Model of an ion on its first red and second blue sidebands: lowest level of a sector

A doublet (σz = ±1, σ₊ = σ₋† = |↑⟩⟨↓|) couples to an untruncated oscillator a. In units of a's quantum,
H = a†a + 0.5σz + 0.6(aσ₊ + a†σ₋) + 0.6(a†²σ₊ + a²σ₋).
Enclose the lowest energy E among the states that H connects to |0,↓⟩ (no quanta).

Bounds are rounded outwards (lower ones down, upper ones up). Gaps, misses and percentage errors come from the printed numbers.

aσ₊ annihilates |0,↓⟩, and a†²σ₊ and a†σ₋ alternately generate |0,↓⟩, |2,↑⟩, |3,↓⟩, |5,↑⟩, |6,↓⟩, …. In this chain d(n) = ⟨n|H|n⟩ and β(n) = ⟨n−1|H|n⟩², counting sites from 0.
|3j,↓⟩: d(2j) = 3j − 0.5, β(2j) = 0.36(3j).
|3j+2,↑⟩: d(2j+1) = (3j+2) + 0.5 = 3j + 2.5, β(2j+1) = 0.36(3j+2)(3j+1).
Thus d = −0.5, 2.5, 2.5, 5.5, 5.5, 8.5, 8.5, 11.5, … and β = 0, 0.72, 1.08, 7.2, 2.16, 20.16, 3.24, 39.6, ….

For any weight q > 0, a link can lower the energy by at most qψ(n)² + (β/q)ψ(n−1)², by a completed square. So H ≥ diag R, with R(n) = d(n) − q(n) − β(n+1)/q(n+1) and q(0) = 0. The weights q(2j) = 0.3(3j) and q(2j+1) = 3j+2 give
R(2j) = 3j − 0.5 − 0.3(3j) − 0.36(3j+1) = 1.02j − 0.86,
R(2j+1) = 3j + 2.5 − (3j+2) − 1.2 = −0.7.
So R = −0.86, −0.7, 0.16, −0.7, 1.18, … and E ≥ R(0) = −0.86.

Now keep sites 0 to 5 exact. For the tail, q(2j) = 0.5(3j) and q(2j+1) = 0.9(3j+2) give
R(2j) = 3j − 0.5 − 0.5(3j) − 0.4(3j+1) = 0.3j − 0.9,
R(2j+1) = 3j + 2.5 − 0.9(3j+2) − 0.72 = 0.3j − 0.02.
Beyond site 5, R(n) ≥ R(6) = 0 ≥ x = −0.7644, so there the pivots of H − x, eliminated inwards by p(n) = d(n) − x − β(n+1)/p(n+1), are at least q(n). From q(6) = 4.5, rounding down:
p(5): 9.2644 − 3.24/4.5 → 8.5444
p(4): 6.2644 − 20.16/8.5444 → 3.9049
p(3): 6.2644 − 2.16/3.9049 → 5.7112
p(2): 3.2644 − 7.2/5.7112 → 2.0037
p(1): 3.2644 − 1.08/2.0037 → 2.7253
p(0): 0.2644 − 0.72/2.7253 → 0.0002
All are positive, so E ≥ −0.7644. The state ψ = (200, −62, 32, −15, 5, −3) has Σψ² = 45127 and Σdψ² = −20000 + 9610 + 2560 + 1237.5 + 137.5 + 76.5 = −6378.5, and the links subtract 2(12400√0.72 + 1984√1.08 + 480√7.2 + 75√2.16 + 15√20.16) ≥ 28098.2, so ⟨H⟩ ≤ (−6378.5 − 28098.2)/45127 ≤ −0.7639.

The coupling lowers the level by S = d(0) − E ≈ 0.264. Each row is a separate certificate, whose pivots keep more digits than the worked ones.
last site kept | lower (pivots) | upper (chain cut there) | gap/S | time
1 | −0.782 | −0.723 | 0.22 | 3 ms
2 | −0.774 | −0.747 | 0.10 | 3 ms
4 | −0.7646 | −0.7632 | 0.0053 | 2 ms
5 | −0.76421 | −0.76408 | 4.9e-4 | 3 ms
7 | −0.7641743 | −0.7641707 | 1.4e-5 | 3 ms
9 | −0.764173404 | −0.764173328 | 2.9e-7 | 3 ms

The bound −0.86 misses by 36% of S, of which 41% is ⟨R⟩ − R(0) and 59% the dropped squares. Uncertified, ⟨a†a⟩ ≈ 0.272 and ⟨σz⟩ ≈ −0.818.

Second-order perturbation theory about site 0 gives −0.5 − 0.72/3 ≈ −0.7400, which is too high by 9.2% of S. Fourth order adds (0.72/3²)(0.72/3 − 1.08/3) ≈ −0.0096, and the sum, −0.7496, is too high by 5.5% of S.

With the couplings scaled by λ, new round weights, and the miss and S taken from each row's upper bound:
λ | bound from the least R | E | its miss/S
0.25 | −0.52250 | [−0.51504, −0.51503] | 50%
0.5 | −0.5900 | [−0.5608, −0.5607] | 48%
1.5 | −4.90 | [−2.42, −2.41] | 130%